Handy–Bessis bounds for a superconducting island with Josephson energy −6 cos φ + 0.4 cos 4φ

A superconducting island has H = 4n² + V in units of its charging energy e²/2C, with V = −6 cos φ + 0.4 cos 4φ. The phase φ has period 2π, and n = −i d/dφ counts Cooper pairs, with no cut-off. V has local minima of −5.60 at φ ≈ ±0.159; a local maximum of −5.60 at φ = 0; a local maximum of 6.40 at φ = π. Bound the lowest level, E₀.

Bounds, including derived ones, are rounded outwards (lower ones down, upper ones up). Widths come from the printed numbers.

The lowest state has no node, so cₜ = ∫ψ cos tφ dφ are the moments of a positive measure. For a test function h, (H − E)h = R with
  R = −4h″ + (−6 cos φ + 0.4 cos 4φ − E)h.
At E = E₀, ∫Rψ dφ = 0. Taking h = cos tφ gives
  0.2cₜ₊₄ − 3cₜ₊₁ + [4t² − E]cₜ − 3cₜ₋₁ + 0.2cₜ₋₄ = 0
With c₀ = 1, in terms of E, c₁, c₂ and c₃,
  c₄ = 2.5E + 15c₁
  c₅ = 15 − 20c₁ + 5Ec₁ + 15c₂ − c₃
  c₆ = 15c₁ − 81c₂ + 5Ec₂ + 15c₃
  c₇ = 37.5E + 224c₁ + 15c₂ − 180c₃ + 5Ec₃
  c₈ = 224 − 800E + 12.5E² − 5100c₁ + 150Ec₁ + 225c₂

Their Toeplitz matrix must be positive. Where that fails, some h has R > 0, which the integral above forbids at E₀. At E = −3.3,
  h = 8 + 7 cos φ + cos 2φ
  h″ = −7 cos φ − 4 cos 2φ
  R = 5.4 + 0.1 cos φ − 1.5 cos 2φ − 1.6 cos 3φ + 3.2 cos 4φ + 1.4 cos 5φ + 0.2 cos 6φ
R is positive, with minimum 1.4 at φ ≈ ±0.622. As h > 0 too, the local energy E + R/h exceeds E, and E₀ > −3.3 (Barta).
At E = −2.8344,
  h = 3976 + 3750 cos φ + 595 cos 2φ + 25 cos 3φ − 23 cos 4φ − 8 cos 5φ − cos 6φ
  h″ = −3750 cos φ − 2380 cos 2φ − 225 cos 3φ + 368 cos 4φ + 200 cos 5φ + 36 cos 6φ
  R = 14.9744 − 8.6 cos φ + 0.268 cos 2φ + 4.86 cos 3φ + 2.2088 cos 4φ − 0.6752 cos 5φ − 3.8344 cos 6φ + 8 cos 7φ − 4.6 cos 8φ − 1.6 cos 9φ − 0.2 cos 10φ
R is positive, with minimum 2.6 at φ ≈ ±0.694. Also h > 0, so E₀ > −2.8344.
At E = −2.4,
  h = −5.7 − 6 cos φ − cos 2φ
  h″ = 6 cos φ + 4 cos 2φ
  R = 4.32 − 1.2 cos φ − 0.6 cos 2φ + 1.8 cos 3φ − 2.28 cos 4φ − 1.2 cos 5φ − 0.2 cos 6φ
R is positive, with minimum 0.64 at φ = 0. Here h < 0, so the local energy E + R/h is below E, and E₀ < −2.4.
At E = −2.8306,
  h = −3970 − 3750 cos φ − 595 cos 2φ − 25 cos 3φ + 23 cos 4φ + 8 cos 5φ + cos 6φ
  h″ = 3750 cos φ + 2380 cos 2φ + 225 cos 3φ − 368 cos 4φ − 200 cos 5φ − 36 cos 6φ
  R = 17.118 − 13.15 cos φ + 1.993 cos 2φ − 4.765 cos 3φ + 0.1038 cos 4φ + 0.6448 cos 5φ + 3.8306 cos 6φ − 8 cos 7φ + 4.6 cos 8φ + 1.6 cos 9φ + 0.2 cos 10φ
R is positive, with minimum 1.4 at φ ≈ ±0.282. Here h < 0, so the local energy E + R/h is below E, and E₀ < −2.8306.
The table has the best bounds found as more moments are used, each with an exactly checked h. Diagonalization guides the search for E. The interval's width is relative to the first excitation energy, E₁ − E₀ ≈ 6.09.

moments up to | largest parity block | E₀ | width | seconds
harmonic 4 | 3 | [−5.7, 6.5] | 2.0 | 0.03
harmonic 6 | 4 | [−3.16, −2.50] | 0.11 | 0.03
harmonic 8 | 5 | [−2.96, −2.69] | 0.044 | 0.03
harmonic 10 | 6 | [−2.8335, −2.8316] | 3.1×10⁻⁴ | 0.04
harmonic 12 | 7 | [−2.83276, −2.83226] | 8.2×10⁻⁵ | 0.05
harmonic 14 | 8 | [−2.8325105, −2.8325087] | 3.0×10⁻⁷ | 0.06
harmonic 16 | 9 | [−2.83250973, −2.83250942] | 5.1×10⁻⁸ | 0.07

Perturbation theory about the free island multiplies its lowest state by 1 + h₁ + h₂ + …, with
  h₁ = (240 cos φ − cos 4φ)/160
  h₂ = (864000 cos 2φ − 27200 cos 3φ − 9792 cos 5φ + 15 cos 8φ)/3072000
Its energy term vanishes at order 3. Its partial sums, of the terms as rounded, compare with the best bounds on E₀ as follows.

order | energy term | sum | (sum − nearer bound)/(E₁ − E₀)
0 and 1 | 0 | 0 | 0.47
2 | −3601/800 ≈ −4.50 | −4.50 | −0.27
4 | ≈ 4.43 | −0.07 | 0.45
5 | 63/4096 ≈ 0.02 | −0.05 | 0.46
6 | ≈ −9.17 | −9.22 | −1.0

Let E* be the lowest level for V = −6 cos φ + 0.2 cos 4φ. With test functions h,
  R = −4h″ + (−6 cos φ + 0.2 cos 4φ − E)h
  0.1cₜ₊₄ − 3cₜ₊₁ + [4t² − E]cₜ − 3cₜ₋₁ + 0.1cₜ₋₄ = 0
  c₄ = 5E + 30c₁
  c₅ = 30 − 40c₁ + 10Ec₁ + 30c₂ − c₃
  c₆ = 30c₁ − 161c₂ + 10Ec₂ + 30c₃
At E = −3.1,
  h = 7 + 6 cos φ + cos 2φ
  h″ = −6 cos φ − 4 cos 2φ
  R = 3.7 − 2.4 cos φ + 1.2 cos 2φ − 2.4 cos 3φ + 1.4 cos 4φ + 0.6 cos 5φ + 0.1 cos 6φ
R is positive, with minimum 0.90 at φ ≈ ±0.525. Also h > 0, so E* > −3.1.
At E = −2.6,
  h = −5.5 − 5.8 cos φ − cos 2φ
  h″ = 5.8 cos φ + 4 cos 2φ
  R = 3.1 − 2.28 cos φ − 1.3 cos 2φ + 2.42 cos 3φ − 1.1 cos 4φ − 0.58 cos 5φ − 0.1 cos 6φ
R is positive, with minimum 0.16 at φ = 0. Here h < 0, so the local energy E + R/h is below E, and E* < −2.6.
Moments up to harmonic 16 put E* in [−2.83310364, −2.83310359], and E* − E₀ in [−0.00059422, −0.00059386].